A renormalized lower bound for a spin-½ chain with XIZ, ZIX, XZ, ZX and YY terms

Each site n ∈ ℤ has a spin ½, with Pauli matrices Xₙ, Yₙ, Zₙ, and

H = Σₙ [XₙZₙ₊₂ + ZₙXₙ₊₂ + 0.5 (XₙZₙ₊₁ + ZₙXₙ₊₁) − YₙYₙ₊₁].

Bound the ground-state energy per site, e, by consistent marginals that a matrix-product tensor compresses.

Bounds are rounded outwards (lower ones down, upper ones up). Gaps come from the printed numbers.

Take the matrix-product state with A(↑) = [[25, 4], [−4, 11]] and A(↓) = [[−10, 9], [−9, −5]]. On the entries 11, 12, 22 of a symmetric M, its transfer map M → ΣAMAᵀ is [[725, 20, 97], [−10, 228, −1], [97, 2, 146]], with leading eigenvalue 740.43. Contracting with the left and right fixed points [[0.860, 0.017], [0.017, 0.140]] and [[0.860, −0.017], [−0.017, 0.140]] (shown rounded) gives ⟨XₙZₙ₊₂⟩ = −0.4589, ⟨ZₙXₙ₊₂⟩ = −0.4589, ⟨XₙZₙ₊₁⟩ = −0.5583, ⟨ZₙXₙ₊₁⟩ = −0.5583 and ⟨YₙYₙ₊₁⟩ = 0.2871, so e ≤ −1.763. Bond dimension χ = 48 gives e ≤ −1.848. The best product state found has −1.500, which puts the correlation energy at about 0.348. Gaps to −1.848, in brackets below, are fractions of that.

Minimizing the energy over density matrices of a window whose left and right marginals agree gives e ≥ −2.390 on 3 sites (156%), −2.390 on 4 (156%), −1.949 on 5 (29%), −1.924 on 6 (22%) and −1.905 on 7 (16%), the last in 3 s.

Beyond six sites, keep only ω = (1⊗W⊗1)ρ(1⊗W⊗1)ᵀ, of side 4χ², where W sends the inner spins to the product of their matrices: ↑↑ → [[609, 144], [−144, 105]], ↑↓ → [[−286, 205], [−59, −91]], ↓↑ → [[−286, 59], [−205, −91]], ↓↓ → [[19, −135], [135, −56]], and so on. If R and L multiply in one more spin's matrix on the right and on the left, the next length's ω′ ⪰ 0 has tr_right ω′ = (1⊗R)ω(1⊗R)ᵀ and tr_left ω′ = (L⊗1)ω(L⊗1)ᵀ. The true state meets all these conditions whatever the tensor, so each entry below is a lower bound on e. A column ends when it stalls, closes the gap or grows costly.

sites | side of ρ | the tensor above | a χ = 3 tensor with energy −1.826 | a χ = 4 tensor with energy −1.845
8 | 256 | −1.914 (19%), 0.3 s | −1.905 (16%), 0.8 s | −1.905 (16%), 3 s
12 | 4096 | −1.910 (18%), 0.4 s | −1.891 (12%), 2 s | −1.867 (5.5%), 13 s
16 | 65536 | −1.909 (18%), 0.6 s | −1.890 (12%), 3 s | −1.861 (3.7%), 21 s
24 | 2²⁴ | not run | not run | −1.860 (3.4%), 42 s

Compression leaves a gap of 0.012 at best in this table, 4.8 times smaller than the 0.057 of seven full sites. A random χ = 2 tensor gives −1.920 (21%) on 12 sites. Altogether −1.860 ≤ e ≤ −1.848. The lower bound comes from the table's entry for 24 sites and χ = 4, and the upper from the state with χ = 48, by separate certificates that are not printed.

uncertified mean | optimum on 24 sites, χ = 4 | a trial state of large χ
XₙZₙ₊₂ | −0.5167 | −0.5130
ZₙXₙ₊₂ | −0.5167 | −0.5130
XₙZₙ₊₁ | −0.4658 | −0.4817
ZₙXₙ₊₁ | −0.4658 | −0.4817
YₙYₙ₊₁ | 0.3603 | 0.3407